Bounds on the lowest ²Eu and ⁴A₂g levels of three electrons on charges 3/2, 1/2, 1/2, 1/2 and 1/2 (centred square, R = 2.5 bohr)

Three electrons move in the continuum around fixed point charges: X(2), X(3), X(4) and X(5) go round a square, at a distance R from X(1) at its centre, where R = 2.5. In atomic units Ĥ = h₁ + h₂ + h₃ + 1/r₁₂ + 1/r₁₃ + 1/r₂₃, with h = −∇²/2 − (3/2)/r_X(1) − (1/2)/r_X(2) − (1/2)/r_X(3) − (1/2)/r_X(4) − (1/2)/r_X(5). Energies omit the Coulomb energy among the centres, 4·(3/4)/2.5 + 4·(1/4)/3.536 + 2·(1/4)/5 ≈ 1.583. The point group is D4h, with X(1) at (0, 0, 0) and X(2) at (2.50, 0, 0) and the others placed by symmetry. In each of the sectors ²Eu (transforming like x) and ⁴A₂g (transforming like xy(x² − y²)), the levels are E₀ ≤ E₁ ≤ …, with each multiplet counted once. Enclose E₀.

Bounds are rounded outwards (lower ones and ρ down, upper ones up). Percentage gaps come from the printed numbers.

The simplest bound unites the centres. With the hydrogen-like g_A = −∇²/2 − 3.5/r_A, h = (3/7)g_X(1) + (1/7)g_X(2) + (1/7)g_X(3) + (1/7)g_X(4) + (1/7)g_X(5), so dropping the repulsion and filling each g's shells gives at least −13.78125 for doublets (1s² 2s) and −9.1875 for quartets (1s 2s 2p). The states of h below −0.282 are counted by the eigenvalues above 1 of its Birman–Schwinger kernel. Expanding that in 1425 Sturmians, with a bound on the rest, shows that eigenvalue number 31 is at most 0.964, so there are only 30: 6×a₁g + 5×eu + 4×a₂u + 2×b₁g + 2×b₂g + 2×eg + b₂u + b₁u. Gaussian orbitals |i⟩ approximate those, and 2×eu + b₁g + b₂g + 2×a₂u + eg + 3×a₁g more allow for correlation. Bounds on their residuals prove h ≥ Σ eᵢ|i⟩⟨i| − 0.282(1 − P), where P projects on all 43. These are the main ones used below, with their radius about the centre of charge, their mean inverse distance from each kind of centre (which shows where they sit) and their e:

orbital | √⟨r²⟩ | ⟨1/r_X(1)⟩ | ⟨1/r_X(2)⟩ | e
1a₁g | 1.15 | 1.50 | 0.40 | −1.9259
1eu | 2.56 | 0.49 | 0.41 | −1.0398
2a₁g | 3.02 | 0.57 | 0.38 | −0.9346
1a₂u | 2.61 | 0.50 | 0.32 | −0.8919
1b₁g | 3.3 | 0.35 | 0.41 | −0.7465
1b₂g | 3.8 | 0.32 | 0.30 | −0.6179
2eu | 5.0 | 0.30 | 0.24 | −0.5282
3eu | 5.0 | 0.24 | 0.26 | −0.4180
4eu | 5.8 | 0.20 | 0.20 | −0.3658

Without repulsion a configuration has its bare energy, the sum of its e. Bazley's projection restores part of the repulsion: by Cauchy–Schwarz, 1/r₁₂ is at least the operator that is (Q r₁₂ Q)⁻¹ on a set Q of orbital pairs and 0 elsewhere. One use of it is to split Ĥ into pairs, as half the sum of hᵢ + hⱼ + 2/rᵢⱼ. Each term is then above −2.245 (³Eu) as a triplet and −2.513 (¹A₁g) as a singlet. That gives (3/4)(−2.245 − 2.513) ≥ −3.569 for doublets, which have on average 3/2 pairs of each kind, and (3/2)(−2.245) ≥ −3.368 for quartets, whose three pairs are all triplets. With the three projected repulsions kept together, a state with an electron outside P is only known to lie above the other two electrons' bound plus that electron's −0.282. That is a ceiling on the bounds, at −3.090 − 0.282 = −3.372 for doublets and −2.578 − 0.282 = −2.860 for quartets. With all pairs in Q, the sectors with the lowest bounds are:

sector | lowest configuration | bare | configurations | E₀ ≥
²Eu | (1a₁g)² 1eu | −1.9259 − 1.9259 − 1.0398 = −4.8916 | 3450 | −3.406
²A₁g | (1a₁g)² 2a₁g | −1.9259 − 1.9259 − 0.9346 = −4.7864 | 2022 | ceiling
²A₂u | (1a₁g)² 1a₂u | −1.9259 − 1.9259 − 0.8919 = −4.7437 | 1878 | ceiling
²B₁g | (1a₁g)² 1b₁g | −1.9259 − 1.9259 − 0.7465 = −4.5983 | 1712 | ceiling
²B₂g | (1a₁g)² 1b₂g | −1.9259 − 1.9259 − 0.6179 = −4.4697 | 1712 | ceiling
⁴A₂g | 1a₁g (1eu)² | −1.9259 − 1.0398 − 1.0398 = −4.0055 | 744 | −2.965
⁴Eu | 1a₁g 1eu 2a₁g | −1.9259 − 1.0398 − 0.9346 = −3.9003 | 1578 | −2.945
⁴Eg | 1a₁g 1eu 1a₂u | −1.9259 − 1.0398 − 0.8919 = −3.8576 | 1522 | ceiling
⁴A₂u | 1a₁g 2a₁g 1a₂u | −1.9259 − 0.9346 − 0.8919 = −3.7524 | 833 | ceiling
⁴B₁g | 1a₁g 2a₁g 1b₁g | −1.9259 − 0.9346 − 0.7465 = −3.6070 | 778 | ceiling

The next bare energies in ²Eu are (1a₁g)² 2eu at −4.3800, (1a₁g)² 3eu at −4.2698 and (1a₁g)² 4eu at −4.2176. The next bare energies in ⁴A₂g are 1a₁g 1eu 2eu at −3.4939, 1a₁g 1eu 3eu at −3.3837 and 1a₁g 1eu 4eu at −3.3315. With Q limited to pairs of the lowest orbitals (38 s in all), the ceiling and the first two levels' bounds are:

orbitals | ²Eu ceiling | E₀ ≥ | E₁ ≥ | ⁴A₂g ceiling | E₀ ≥ | E₁ ≥
3 | −3.440 | −3.686 | −3.576 | −3.143 | −3.291 | ceiling
4 | −3.421 | −3.667 | −3.557 | −3.100 | −3.291 | −3.126
5 | −3.419 | −3.665 | −3.555 | −2.955 | −3.291 | −3.126
7 | −3.419 | −3.665 | −3.555 | −2.878 | −3.125 | −3.076
12 | −3.416 | −3.552 | −3.500 | −2.872 | −3.008 | −2.983
17 | −3.411 | −3.495 | −3.450 | −2.871 | −2.982 | −2.955
30 | −3.408 | −3.446 | ceiling | −2.869 | −2.979 | ceiling
37 | −3.406 | −3.442 | ceiling | −2.868 | −2.975 | ceiling
43 | −3.372 | −3.406 | ceiling | −2.860 | −2.965 | ceiling

For a normalized ψ of K symmetrized correlated Gaussians, λ = ⟨Ĥ⟩ is an upper bound and r = (Ĥ − λ)ψ is the residual. If λ < ρ ≤ E₁, then (Ĥ − E₀)(Ĥ − ρ) ≥ 0, which gives Temple's E₀ ≥ λ − ‖r‖²/(ρ − λ). Even with half its kinetic energy, h is certified to stay above −3.3. So with T the electrons' kinetic energy and any s > 0, Ĥ + c ≥ (T + s)/2 for c = 9.9 + s/2. Dividing the product by Ĥ + c discounts the residual's short wavelengths, and gives the weighted bound E₀ ≥ λ − μ(ρ + c)/(ρ − λ) for a certified μ ≥ 2⟨r|(T + s)⁻¹|r⟩. Both norms are rounded up far enough to cover the rounding of λ.

In ²Eu, 8, 16, 32 and 64 correlated Gaussians give the upper bounds −3.349, −3.362, −3.367 and −3.369. Temple's inequality cannot start, since E₁ is only known to exceed −3.372, which is not above any of them.

⁴A₂g has ρ = −2.86, s = 2 and c = 10.9:

K | λ | ‖r‖² | μ | Temple's bound | weighted bound | seconds
1 | −2.772 | 1.23 | 0.233 | no bound | no bound | 0.3
2 | −2.899 | 1.36 | 0.0910 | −37.8 | −21.659 | 0.6
4 | −2.936 | 0.972 | 0.0331 | −15.8 | −6.438 | 1.4
8 | −2.950 | 0.619 | 0.0126 | −9.83 | −4.076 | 3.3
16 | −2.9552 | 0.478 | 0.00494 | −7.98 | −3.3725 | 13
32 | −2.9573 | 0.198 | 0.00129 | −5.00 | −3.0639 | 38
64 | −2.9578 | 0.111 | 0.000309 | −4.10 | −2.9833 | 150

In the last row ρ − λ = 0.0978, so the weighted bound subtracts 0.000309·8.04/0.0978 ≤ 0.0255.

Here are the lower bounds together. In brackets is each one's gap to the best upper bound, relative to the ionization energy (the ion's ground energy, from a separate trial function, less this level's upper bound: −3.055 + 3.369 = 0.314 for ²Eu) and the mean electron repulsion (0.919 for ⁴A₂g).

method | ²Eu | ⁴A₂g
united centres | −13.782 (3316%) | −9.188 (678%)
bare | −4.8916 (485%) | −4.0055 (114%)
pairs | −3.569 (64%) | −3.368 (45%)
Bazley, 43 orbitals | −3.406 (12%) | −2.965 (0.78%)
Temple | no bound | −4.10 (124%)
weighted | no bound | −2.9833 (2.8%)
E₀ ∈ | [−3.406, −3.369] | [−2.965, −2.9578]

⁴A₂g − ²Eu is in [0.404, 0.4482], and the first row whose bound on ⁴A₂g proves that order is "pairs". With only ²A₁g ≥ −3.372 from Bazley's projection, this does not prove ²Eu to be the lowest doublet. The lowest quartet is ⁴A₂g, as the same methods give ⁴Eu ≥ −2.945 and at least −2.860 in every other sector. The last trial functions have these means, which are not bounds (Σ runs over the electrons or their pairs, and equivalent centres are averaged):

state | kinetic energy | r₁₂ | Σ1/rᵢⱼ | Σ1/r_X(1) | Σ1/r_X(2)
²Eu | 1.726 | 3.30 | 1.237 | 2.691 | 1.148
⁴A₂g | 1.650 | 3.82 | 0.919 | 2.157 | 1.146